Testing a 2-RDM bound against second-order perturbation theory: the π electrons of vinyl acetate with its C2–O3 bond stretched to 1.95 Å

Vinyl acetate (C₄H₆O₂, SMILES C=COC(C)=O, with its heavy atoms numbered from the left), with its C2–O3 bond stretched from 1.38 to 1.95 Å. Bond lengths in Å: C1–C2 1.32; C4–O6 1.20. We keep 6 electrons in 5 delocalized RHF/6-31G orbitals, named by their main parts, and freeze the other 40. Filled in the mean field: 1 = p(O3) + p(C4) + p(O6), 2 = p(C1) + p(C2) + p(O3) − p(C4) − p(O6), 3 = p(C1) + p(C2) − p(O3) + p(O6). Empty: 4 = p(C1) − p(C2), 5 = p(O3) − p(C4) + p(O6).

H = Σ h_pq E_pq + ½ Σ (pq|rs)(E_pq E_rs − δ_qr E_ps), where E_pq = a_p†a_q + b_p†b_q, and a and b annihilate up and down electrons. Our bounds are for this finite model, defined by these rounded integrals, with h_pq = h_qp, (pq|rs) = (qp|rs) = (rs|pq) and all others zero. Repulsion integrals under 12 were replaced by their mean field. All energies are in millihartree.
h11 = −2103, h22 = −1848, h33 = −1755, h44 = −1331, h55 = −1574, h12 = −60, h13 = 100, h15 = −44, h23 = 184, h24 = 42, h25 = −16, h34 = 120, h35 = 52, h45 = 27
(11|11) = 447, (11|22) = 342, (11|33) = 293, (11|44) = 190, (11|55) = 435, (22|22) = 333, (22|33) = 314, (22|44) = 287, (22|55) = 330, (33|33) = 338, (33|44) = 356, (33|55) = 257, (44|44) = 488, (44|55) = 171, (55|55) = 531
(12|12) = 118, (13|13) = 82, (15|15) = 92, (23|23) = 135, (24|24) = 54, (25|25) = 68, (34|34) = 88, (35|35) = 39, (45|45) = 14
(11|13) = −52, (11|15) = 14, (11|23) = −128, (11|24) = −12, (11|25) = 18, (11|34) = −34, (11|35) = −18, (11|45) = −30, (22|15) = 41, (22|23) = −40, (22|25) = −20, (22|34) = −25, (33|12) = 41, (33|13) = −25, (33|15) = 32, (33|23) = 22, (33|35) = −16, (33|45) = 17, (44|12) = 44, (44|23) = 133, (44|34) = 12, (44|35) = −13, (44|45) = 45, (55|12) = −72, (55|14) = 13, (55|15) = −45, (55|23) = −123, (55|34) = −30, (55|35) = 14, (55|45) = −52
(12|13) = −89, (12|23) = 24, (12|25) = 68, (12|35) = −60, (12|45) = 22, (13|23) = 23, (13|25) = −58, (13|35) = 49, (14|25) = 12, (14|34) = 13, (15|23) = −29, (15|25) = −40, (15|35) = 15, (23|34) = 19, (23|45) = 34, (24|34) = 66, (24|35) = 14, (25|35) = −47

To see why a bound on the energy E of the lowest singlet is loose, we weaken the correlation. Let F = Σ ε_p n_p, where ε is the diagonal of the Fock matrix, and replace H by F + λ(H − F). Does the bound get the energy right to second order in λ, and which conditions make it do so? The variational 2-RDM (two-electron reduced density matrix) lower bound, or bootstrap, is a semidefinite program. Its unknowns are the one- and two-body moments (expectation values), and it minimizes ⟨H⟩ under conditions that the true state meets. The moments that it finds, the minimizer, need not be those of any state. They can be taken real, and averaged over spin rotations. We start with the sum rules ⟨N⟩ = 6, ⟨E_pq N⟩ = 6⟨E_pq⟩ and ⟨S²⟩ = 0, and with ⟨O†O⟩ ≥ 0 for every O that removes two electrons (the P condition), adds two (Q) or moves one (G). At each step we try further conditions, shortlist them by their results, and from that list keep the cheapest that gains at least three quarters as much as the best, as λ → 0 when we aim at weak coupling and otherwise at λ = 1. But if we aim at weak coupling and some get the second order right, we keep the cheapest of those.

For orbital 1, say, α1 = a1†a1, β1 = b1†b1, α1′ = 1 − α1, n1 = E11, m1 = 2 − n1, S1 is its spin, and d1 projects on double occupation. A configuration lists the number of electrons in each orbital. The upper bound comes from a trial state, here the lowest singlet eigenvector, at −7221.342. Its main configurations, with their weights rounded down, are 22200 93.2%, 21120 1.8%, 22020 1.7%, 02202 0.52%, 20220 0.51%, 20202 0.48%. Numbers are computed in floating point unless they are called proved. Proved bounds are rounded outwards. Unproved energies and gains can be off by 1 in their last digit, as we round them so that they add up. Working uses the printed numbers, an expectation value given without working uses the unrounded moments, and a 0 may be a small number rounded.

The ε_p = h_pp + Σ_i [2(pp|ii) − (pi|pi)], summed over filled i, are −586, −456, −420, 193 and 271. The mean-field determinant has ⟨H⟩ = −7168.
Second-order perturbation theory lowers the energy by λ² times the sum over excitations of a squared matrix element divided by the rise in F. That is 2·66²/1262 ≈ 6.90 for 23→44, 88²/1226 ≈ 6.32 for 33→44, 92²/1714 ≈ 4.94 for 11→55, 68²/1454 ≈ 3.18 for 22→55, 2·47²/1418 ≈ 3.12 for 23→55, 54²/1298 ≈ 2.25 for 22→44, 2·40²/1584 ≈ 2.02 for 12→55, 39²/1382 ≈ 1.10 for 33→55 and 1.52 for the rest, which add up to 31.35.

At λ = 1, ½ and ¼, the lowest singlet's energy less the determinant's, divided by λ², is −53.342, −39.370 and −34.860. The gaps that P, Q and G leave, divided by λ², are 1.787, 0.846 and 0.700. Their limit as λ → 0 comes from another semidefinite program, for the first- and second-order changes in the moments, and is 0.645. It isn't zero, so P, Q and G get even the second-order energy wrong.

Step 1. We aim at weak coupling, and look at λ = ¼, with the lowest eigenvector there as the trial state. We show a few of the moments, rounded, in units of 10⁻⁶. We mostly pick ones that differ a lot from the trial state's, or that a test below depends on.
moment | meaning | trial state | minimizer
d5 | orbital 5 doubly occupied | 698 | 720
m1n4 | holes in orbital 1 times electrons in orbital 4 | 46 | 353
m3n5 | holes in orbital 3 times electrons in orbital 5 | 603 | 1089
n4n5 | electrons in orbital 4 times electrons in orbital 5 | 58 | 713
E43² | a pair from orbital 3 to orbital 4 | −40901 | −42391
E32n5 | an electron from orbital 2 to orbital 3, times electrons in orbital 5 | 792 | 561
E32E54 | electrons from orbital 2 to orbital 3 and from orbital 4 to orbital 5 | −231 | −351
Against the trial state, the minimizer changes the terms of H that move no electrons by +0.031. Among the others, it saves most on moving a pair from orbital 3 to orbital 4 (−0.033), then a pair from orbital 3 to orbital 5 (−0.030), then two electrons from orbitals 2 and 3 to orbitals 4 and 5 (−0.026).
With K = n4 + n5 electrons excited, ⟨K(K − 1)⟩/⟨K⟩ would be 1 for double excitations alone. It is 1.00 in the trial state and 1.37 in the minimizer, whose excitations come in larger bunches.

To leading order, a double excitation's probability is the square of its amplitude, the moment that moves two electrons from given filled to given empty spin orbitals. So the sum of those squares, divided by half the number of excited electrons, should be at most 1 to that order. It is 0.998 in the trial state and 1.028 in the minimizer, which gets more amplitude than it pays for in excited electrons.

To find the numbered tests, we scan thousands of simple inequalities at the minimizer, and pick a few that it breaks, favouring short ones with a large estimated gain.

Erdahl's T1 condition is ⟨O†O + OO†⟩ ≥ 0 for any sum O of products of three annihilators. The three-body terms cancel.
(1) This tests the amplitude for moving an electron from orbital 4 to orbital 5 with the T1 operators u = b3a4a5, v = b2a4a5 and w = a3a4b4, writing (u,v) for ⟨u†v + vu†⟩.
(u,u) = ⟨β3α4α5 + β3′α4′α5′⟩ = ⟨½ m3 − ¼ m3n4 − ¼ m3n5 + ¼ n4n5 − ⅓ S3·S4 − ⅓ S3·S5 + ⅓ S4·S5⟩ = ½(1655) − ¼(2852) − ¼(1089) + ¼(713) − ⅓(4) − ⅓(−8) + ⅓(5) = 23.5
(v,v) = ⟨β2α4α5 + β2′α4′α5′⟩ = ⟨½ m2 − ¼ m2n4 − ¼ m2n5 + ¼ n4n5 − ⅓ S2·S4 − ⅓ S2·S5 + ⅓ S4·S5⟩ = ½(1374) − ¼(1743) − ¼(1401) + ¼(713) − ⅓(−31) − ⅓(−24) + ⅓(5) ≈ 99
(w,w) = ⟨α3α4β4 + α3′α4′β4′⟩ = ⟨½ m3 + d4 − ½ m3n4⟩ = ½(1655) + 1048 − ½(2852) = 449.5
(u,v) = ⟨−b3†b2 + b3†b2α4 + b3†b2α5⟩ = ⟨−½ E32 + ⅓ E32n4 + ⅓ E32n5 + ⅙ E42E34 + ⅙ E52E35⟩ = −½(−563) + ⅓(−1794) + ⅓(561) + ⅙(881) + ⅙(−277) ≈ −28.8
(u,w) = ⟨−a5†b3†b4a3⟩ = ⟨⅙ E54m3 − ⅓ E53E34⟩ = ⅙(−106) − ⅓(249) ≈ −101
(v,w) = ⟨−a5†b2†b4a3⟩ = ⟨−⅙ E23E54 − ⅓ E53E24⟩ = −⅙(−36) − ⅓(219) = −67
For O = 4u + 2v + w, (O,O) = 16(23.5) + 4(99) + 449.5 + 16(−28.8) + 8(−101) + 4(−67) ≈ −315, which is impossible. The trial state gives 220.

T2 is like T1, but for products of a creator followed by two annihilators.
(2) This tests the amplitude for moving two electrons from orbitals 2 and 4 to orbitals 3 and 5 with the T2 operators u = E54a5, v = n5a4 and w = E25a3.
(u,u) = ⟨n5 − d5 − 2 S4·S5⟩ = 1473 − 720 − 2(5) = 743
(v,v) = ⟨n5 + 2 d5⟩ = 1473 + 2(720) = 2913
(w,w) = ⟨m3 − ½ m2m3 + ½ m2n5 − ½ m3n5 − 2 S2·S5⟩ = 1655 − ½(869) + ½(1401) − ½(1089) − 2(−24) = 1424.5
(u,v) = ⟨−½ n5 − d5⟩ = −½(1473) − 720 = −1456.5
(u,w) = ⟨−½ E32E54⟩ = −½(−351) = 175.5
(v,w) = ⟨−½ E52E34⟩ = −½(−194) = 97
For O = 6u + 3v − w, (O,O) = 36(743) + 9(2913) + 1424.5 + 36(−1456.5) − 12(175.5) − 6(97) = −732.5, which is impossible. The trial state gives 1491. Mixing in 732.5/2223.5 ≈ 33% of the trial state would repair it, so alone it can close at most that much of the gap.

T2′ extends T2 by letting each of its two squares add its own single annihilators, on any of the same orbitals, to O. Three sets in braces give the orbitals for each of O's three factors. Doublet or quartet limits O to that spin.
A condition's cost is its number of Lagrange multipliers: one for an equation or inequality, and r(r + 1)/2 for each spin block with r rows, which makes 1000 for P, Q and G.
Several candidates are chosen in advance, with each factor on all the filled or all the empty orbitals. They include two blocks of T2′ that we already expect, together, to get the second order right. To search for good orbitals for another condition, we estimate the gains of many choices at the λ that we look at, solve with up to three of the most promising, and list the best at that λ. Other candidates may just take the orbitals of a numbered test. In all we solve with 14 conditions, and list 12.
condition | cost | gap/λ² at 1 | at ½ | at ¼ | as λ → 0
(2) alone | 1 | 1.787 | 0.845 | 0.687 | 0.626
quartet T1 | 55 | 1.787 | 0.846 | 0.700 | 0.645
T2 on {1,2,3}†{4,5}{4,5} | 84 | 1.787 | 0.846 | 0.700 | 0.645
(1) for every choice of orbitals | 120 | 1.787 | 0.844 | 0.680 | 0.621
T2′ on {4,5}†{3,4}{3,5} | 231 | 1.770 | 0.770 | 0.591 | 0.517
T2′ on {1,2,3}†{4,5}{4,5} | 259 | 1.433 | 0.389 | 0.160 | 0.045
quartet T2 on {1,2,3,5}†{2,4,5}{3,4,5} | 300 | 0.966 | 0.373 | 0.312 | 0.313
T2 on {4,5}†{1,2,3}{4,5} | 378 | 1.482 | 0.498 | 0.351 | 0.285
doublet T2 on {1,2,4,5}†{3,5}{4,5} | 406 | 1.694 | 0.713 | 0.554 | 0.505
T2′ on {4,5}†{1,2,3}{1,2,3} | 427 | 1.397 | 0.359 | 0.149 | 0.062
T2′ on {1,2,3}†{4,5}{4,5} plus T2′ on {4,5}†{1,2,3}{1,2,3} | 686 | 1.326 | 0.339 | 0.129 | 0.000
T2 on {1,2,3}†{1,2,3}{4,5} | 837 | 1.190 | 0.335 | 0.236 | 0.215
The cheapest that gets the second order right, to these digits, is T2′ on {1,2,3}†{4,5}{4,5} plus T2′ on {4,5}†{1,2,3}{1,2,3}. We keep T2′ on {1,2,3}†{4,5}{4,5} plus T2′ on {4,5}†{1,2,3}{1,2,3}.

Step 2. We aim at full strength, and look at λ = 1. The unit is now 10⁻⁴.
moment | meaning | trial state | minimizer
m1n4 | holes in orbital 1 times electrons in orbital 4 | 30 | 126
m3n4 | holes in orbital 3 times electrons in orbital 4 | 1133 | 1202
n4n5 | electrons in orbital 4 times electrons in orbital 5 | 61 | 229
E43² | a pair from orbital 3 to orbital 4 | −2629 | −2707
E51² | a pair from orbital 1 to orbital 5 | −1465 | −1543
Against the trial state, the minimizer changes the terms of H that move no electrons by +1.93. Among the others, it saves most on moving a pair from orbital 1 to orbital 5 (−0.72), then a pair from orbital 3 to orbital 4 (−0.68), then a pair from orbital 2 to orbital 4 (−0.56).
⟨K(K − 1)⟩/⟨K⟩ is 1.27, against 1.04 in the trial state.

(3) This tests the amplitude for moving an electron from orbital 2 to orbital 3 with the T2 operators u = b4†a3a4, v = b5†a3a4 and w = b5†a2a4.
(u,u) = ⟨α3α4β4′ + α3′α4′β4⟩ = ⟨½ n4 − d4 + ⅔ S3·S4⟩ = 18
(v,v) = ⟨α3α4β5′ + α3′α4′β5⟩ = ⟨½ n4 − ¼ m3n4 + ¼ m3n5 − ¼ n4n5 + ⅓ S3·S4 + ⅓ S3·S5 + ⅓ S4·S5⟩ = 176
(w,w) = ⟨α2α4β5′ + α2′α4′β5⟩ = ⟨½ n4 − ¼ m2n4 + ¼ m2n5 − ¼ n4n5 + ⅓ S2·S4 + ⅓ S2·S5 + ⅓ S4·S5⟩ = 330
(u,v) = ⟨b5†b4α3′ − b5†b4α4⟩ = ⟨−½ n4E54 + ⅓ E54m3 − ⅙ E53E34⟩ = −24
(u,w) = ⟨−a3†b5†b4a2⟩ = ⟨−⅓ E32E54 − ⅙ E52E34⟩ = 56
(v,w) = ⟨a3†a2α4 − a3†a2β5⟩ = ⟨⅙ E32n4 − ⅓ E32n5 − ⅙ E42E34 − ⅙ E52E35⟩ = −241
For O = 7u − 7v − 6w, (O,O) = 49(18) + 49(176) + 36(330) − 98(−24) − 84(56) + 84(−241) = −1210, which is impossible. The trial state gives 750.

We solve with 9 conditions, and list 7.
condition | cost | gap/λ² at 1 | at ½ | at ¼ | as λ → 0
T2 on {4,5}†{4}{2,3} | 46 | 1.212 | 0.307 | 0.118 | 0.000
quartet T1 | 55 | 1.326 | 0.339 | 0.129 | 0.000
T1 on {1,2,3}{4,5}{4,5} | 84 | 1.205 | 0.290 | 0.109 | 0.000
T1 on {1,2,3}{1,2,3}{4,5} | 192 | 1.197 | 0.300 | 0.115 | 0.000
T2 on {4,5}†{1,2,3}{4,5} | 378 | 1.040 | 0.249 | 0.096 | 0.000
T2′ on {2,3,4,5}†{2,4}{3,4} | 744 | 1.083 | 0.273 | 0.107 | 0.000
all of T1 | 875 | 0.247 | 0.035 | 0.008 | 0.000
We keep all of T1.

Step 3. We aim at full strength, and look at λ = 1. The unit is now 10⁻⁵.
moment | meaning | trial state | minimizer
n4 | electrons in orbital 4 | 8803 | 8912
m1m3 | holes in orbital 1 times holes in orbital 3 | 218 | 295
m1n4 | holes in orbital 1 times electrons in orbital 4 | 301 | 412
E32 | an electron from orbital 2 to orbital 3 | −2880 | −2897
E51² | a pair from orbital 1 to orbital 5 | −14648 | −14826
Against the trial state, the minimizer changes the terms of H that move no electrons by +0.904. Among the others, it saves most on moving an electron from orbital 2 to orbital 3 (−0.260), then a pair from orbital 1 to orbital 5 (−0.164), then two electrons from orbitals 2 and 3 to orbital 4 (−0.125).

Braces limit O to some orbitals.
We solve with 10 conditions, and list 6.
condition | cost | gap/λ² at 1 | at ½ | at ¼ | as λ → 0
quartet T1 | 55 | 0.247 | 0.035 | 0.008 | 0.000
T1 on {1,2,3}{1,2,3}{4,5} | 192 | 0.247 | 0.035 | 0.008 | 0.000
T2 on {4,5}†{1,2,3}{4,5} | 378 | 0.247 | 0.035 | 0.008 | 0.000
T2′ on {1,2,3} | 606 | 0.247 | 0.035 | 0.008 | 0.000
T2 on {1,2,3}†{1,2,3}{4,5} | 837 | 0.241 | 0.034 | 0.008 | 0.000
T2 on {1,2,5}†{2,3,4}{3,4,5} | 1074 | 0.222 | 0.033 | 0.008 | 0.000
We keep T2 on {1,2,5}†{2,3,4}{3,4,5}.

Step 4. We aim at full strength, and look at λ = 1.
moment | meaning | trial state | minimizer
m2 | holes in orbital 2 | 5118 | 5184
n4 | electrons in orbital 4 | 8803 | 8877
n5 | electrons in orbital 5 | 4625 | 4704
E32 | an electron from orbital 2 to orbital 3 | −2880 | −2889
E51² | a pair from orbital 1 to orbital 5 | −14648 | −14770
Against the trial state, the minimizer changes the terms of H that move no electrons by +0.875. Among the others, it saves most on moving an electron from orbital 2 to orbital 3 (−0.254), then a pair from orbital 1 to orbital 5 (−0.112), then two electrons from orbitals 1 and 2 to orbitals 4 and 5 (−0.106).

We can ask that a few orbitals have a positive reduced density matrix, with only the electron numbers and spins that the other orbitals can complete. Its higher moments are new unknowns, shared with any other condition on those orbitals.
We solve with 8 conditions, and list 5.
condition | cost | gap/λ² at 1 | at ½ | at ¼ | as λ → 0
T1 on {1,2,3}{4,5}{4,5} | 84 | 0.222 | 0.033 | 0.008 | 0.000
density matrix of {1,2,4,5} | 475 | 0.096 | 0.012 | 0.002 | 0.000
T2 on {1,2,3}†{1,2,3}{4,5} | 837 | 0.219 | 0.032 | 0.008 | 0.000
T2 on {1,2,3,5}†{2,3,4}{2,4,5} | 1896 | 0.201 | 0.029 | 0.007 | 0.000
doublet T2 on {1,2,3,5}†{1,3,4,5}{1,3,4,5} | 2080 | 0.219 | 0.032 | 0.008 | 0.000
We keep the density matrix of {1,2,4,5}.

At λ = 1 the gap is now 0.096, and the error in the second-order energy has gone from 0.645 to 0.000. Leaving out each addition in turn would lose 0.013, 0.360, 0.000 and 0.126 at λ = 1. For comparison, P, Q and G would leave 0.251 with all of T1 at a cost of 875, or 0.005 with all of T2′ at a cost of 10455.

For the conditions that we kept, the Lagrange multipliers write H as a constant plus terms with nonnegative expectation values (a sum-of-squares certificate, too long to print). Rounding them and the trial state, checking in exact arithmetic and rounding the result outwards proves −7221.439 ≤ E ≤ −7221.341.
Evaluating the certificate in the trial state shows where the remaining gap is, rounded so as to add up: 0.020 in Q, 0.018 in G, 0.009 in T2′ on {1,2,3}†{4,5}{4,5} plus T2′ on {4,5}†{1,2,3}{1,2,3}, 0.029 in all of T1 and 0.020 in the density matrix of {1,2,4,5}. The other conditions have under 0.001 each.